Relaxation rate of a kinetically constrained spin chain

In equilibrium the sites of an infinite chain independently hold 0 or 1, with probabilities 1/4 and 3/4. Site i is redrawn at rate 1 in the surroundings 0·11, 1·00, 1·10, 1·11 and at rate 2 in the surroundings 0·01, 0·10 (the dot is site i), and is frozen otherwise. Bound the generator's gap Δ.

All bounds are rounded outwards (lower ones down, upper ones up). The percentage width comes from the printed bounds, as does the percentage after “at least”, which is rounded down.

Minus the generator is H = Σhᵢ, where hᵢ = g(1 − average over site i), and the rate g depends on the context, which is written with a dot for that site. A site with 11 on its right is always mobile, so that string can spread to free any site, and only constants are invariant.

On 2 free sites (in parentheses) between fixed ones, the slowest blocks of H are
0(00,01,10,11)11: [[9,−3,−6,0], [−1,4,0,−3], [−2,0,5,−3], [0,−1,−1,2]]/4, characteristic polynomial x(x − 1)(4x² − 16x + 13), eigenvalues 0, 1, (4 − √3)/2, (4 + √3)/2
0(01,10,11)00: [[6,0,−6], [0,3,−3], [−2,−1,3]]/4, characteristic polynomial x(8x² − 24x + 15), eigenvalues 0, (6 − √6)/4, (6 + √6)/4
1(00,01,10,11)00 (and 1 more with this spectrum): [[3,0,−3,0], [0,3,0,−3], [−1,0,4,−3], [0,−1,−1,2]]/4, eigenvalues 0, 1/2, 1, 3/2
1(00,01,10,11)01: [[9,−6,−3,0], [−2,5,0,−3], [−1,0,1,0], [0,−1,0,1]]/4, characteristic polynomial x(x − 1)(2x² − 6x + 1), eigenvalues 0, (3 − √7)/2, 1, (3 + √7)/2
1(00,01,10,11)10: [[6,−6,0,0], [−2,5,0,−3], [0,0,3,−3], [0,−1,−1,2]]/4, characteristic polynomial x(16x³ − 64x² + 73x − 24), eigenvalues 0, 0.585, 1.12, 2.30

On 3 free sites, the slowest blocks of H are
0(000,001,010,011,100,101,110,111)01: [[6,−6,0,0,0,0,0,0], [−2,14,0,−6,0,−6,0,0], [0,0,6,0,0,0,−6,0], [0,−2,0,5,0,0,0,−3], [0,0,0,0,9,−6,−3,0], [0,−2,0,0,−2,7,0,−3], [0,0,−2,0,−1,0,3,0], [0,0,0,−1,0,−1,0,2]]/4, characteristic polynomial x(2x − 3)(128x⁶ − 1472x⁵ + 6312x⁴ − 12700x³ + 12250x² − 4989x + 480), eigenvalues 0, 0.135, 0.928, 1.17, 3/2, …
1(000,001,010,011,100,101,110,111)01: [[9,−6,0,0,−3,0,0,0], [−2,8,0,−6,0,0,0,0], [0,0,3,0,0,0,−3,0], [0,−2,0,5,0,0,0,−3], [−1,0,0,0,10,−6,−3,0], [0,0,0,0,−2,5,0,−3], [0,0,−1,0,−1,0,2,0], [0,0,0,−1,0,−1,0,2]]/4, characteristic polynomial x(256x⁷ − 2816x⁶ + 12176x⁵ − 26496x⁴ + 30922x³ − 18937x² + 5342x − 444), eigenvalues 0, 0.135, 0.670, 0.926, 1.14, …

A short certificate, checked exactly, is M = 0.58{h₁,h₂} + 0.42{h₂,h₃} + {h₁,h₃} + ΣᵢΣ_P aᵢ(P) g(P) Pᵢ ≥ 0, where h = Σg(P) P, with one projector P for each context:
context | g | a₁, a₂, a₃ | g − Σa
0·01 | 2 | 1, −0.2, 1.11 | 0.09
0·10 | 2 | 0.5, 0.6, 0.81 | 0.09
0·11 | 1 | 0.2, 0.33, 0.38 | 0.09
1·00 | 1 | 0.25, 0.45, 0.21 | 0.09
1·10 | 1 | 0.4, 0.4, 0.11 | 0.09
1·11 | 1 | 0.5, 0.3, 0.11 | 0.09
The anticommutators have total weight 1 at each distance up to 2, as in H², and farther terms commute and have products ≥ 0. So the translates of M add up to at most H² − 0.09H, and Δ ≥ 0.09.

Upper bounds. A test function Σₓe^(ikx)uₓ gives Δ ≤ f/S, its Dirichlet form over its variance, per site. Below, [w] is 1 where the string w occurs and 0 elsewhere. For u = [10] at k = π, f sums probability × rate × |change|² over one direction of each move that contributes: 0(1→0)01 9/256 × 1/2 × 1; 1(1→0)00 9/256 × 1/4 × 4; 1(1→0)1 27/64 × 1/4 × 1. S is the Fourier sum of the covariances at all distances, and both come from unrounded values. The best few distinct bounds from each length of string, with k the best multiple of π/2 or π/3 for each u:
u | mean | covariance at distance 0, 1, … | k | S | f | Δ ≤
[0] | 1/4 | 3/16 | 0 | 3/16 | 45/256 | 15/16
[10] | 3/16 | 39/256, −9/256 | π | 57/256 | 81/512 | 27/38
[11] | 9/16 | 63/256, 27/256 | 0 | 117/256 | 243/512 | 27/26
[101] | 9/64 | 495/4096, −81/4096, 27/4096 | π | 711/4096 | 801/4096 | 89/79
[110] | 9/64 | 495/4096, −81/4096, −81/4096 | π | 495/4096 | 459/4096 | 51/55
[1110] | 27/256 | 0.0943, −729/65536, −729/65536, −729/65536 | π | 7641/65536 | 4131/32768 | 306/283
[10111] | 81/1024 | 0.0728, −0.00626, −0.00626, −0.00626, … | π | 0.08953 | 0.1193 | 1.34
[111111] | 729/4096 | 0.146, 0.102, 0.0684, 0.0434, … | 0 | 0.644 | 0.983 | 1.53
Optimizing u on 2, 3, 7, 9 sites (2, 4, 64, 256 parameters, 0.5 s) gives Δ ≤ 0.703, 0.685, 0.644, 0.644 at k = π.

Lower bounds. Let εₘ be the least nonzero level of m consecutive terms with the worst fixed boundary. Terms more than 2 apart commute, so their products are ≥ 0, and ‖h‖ ≤ 2. Squaring the block and adding its translates, as Knabe did, then gives Δ ≥ (mεₘ − 2² × 2)/(m − 2), which no length below makes positive. More flexibly, a semidefinite program makes Σᵢⱼhᵢhⱼ/(m − |i − j|) − γΣhᵢ/m + Y⊗1 − 1⊗Y ≥ 0 on the block, where Y acts on the excited states of m − 1 terms, within each class of strings that they connect. Over all translates Y cancels and only distant products are missing, so H² ≥ γH and Δ ≥ γ.
m | largest matrix | εₘ ≥ | that boundary | unknowns in Y | γ | seconds
3 | 8 | 0.1350 | 1…01 | 42 | 0.174 | 0.06
4 | 16 | 0.1354 | 1…01 | 217 | 0.180 | 0.07
5 | 32 | 0.1355 | 0…01 | 945 | 0.180 | 0.6
6 | 64 | 0.1355 | 0…01 | 3937 | 0.180 | 11
7 | 128 | 0.1355 | 0…01 | – | not run | 0.06
8 | 256 | 0.1355 | 0…01 | – | not run | 0.2

What mattered at m = 5. Each version of that inequality is limited by a worst block state (uncertified), whose products at distance 0, 1, … add up to about the best γ, in units of its energy. With Y = 0 it has ≈0, <1, 7, 64, 29% of its energy on successive terms, whereas Y forces equal shares.
version | % of its energy in the leading contexts | products by distance | γ
Y = 0 | 1·00: 55, 0·01: 30, 1·10: 14, 0·10: 1, the rest: <1 | 1.313, −1.481, 0.021, 0.009, 0.0001 | none
no products beyond distance 2 | 1·00: 96, 1·10: 3, 0·10: 1, the rest: <1 | 1.006, −0.857, 0.028 | 0.176
full | 1·00: 97, 1·10: 2, the rest: 1 | 1.005, −0.855, 0.029, 0.002, 0.0001 | 0.180

So 0.180 ≤ Δ ≤ 0.644, a width of 72% of the upper bound. The level ε₈ ≤ 0.1356, with ≈0, ≈0, ≈0, ≈0, <1, 8, 67, 25% of its energy on successive terms (averaged over its degenerate states), lies at least 24% below Δ: the ends put it inside the bulk gap.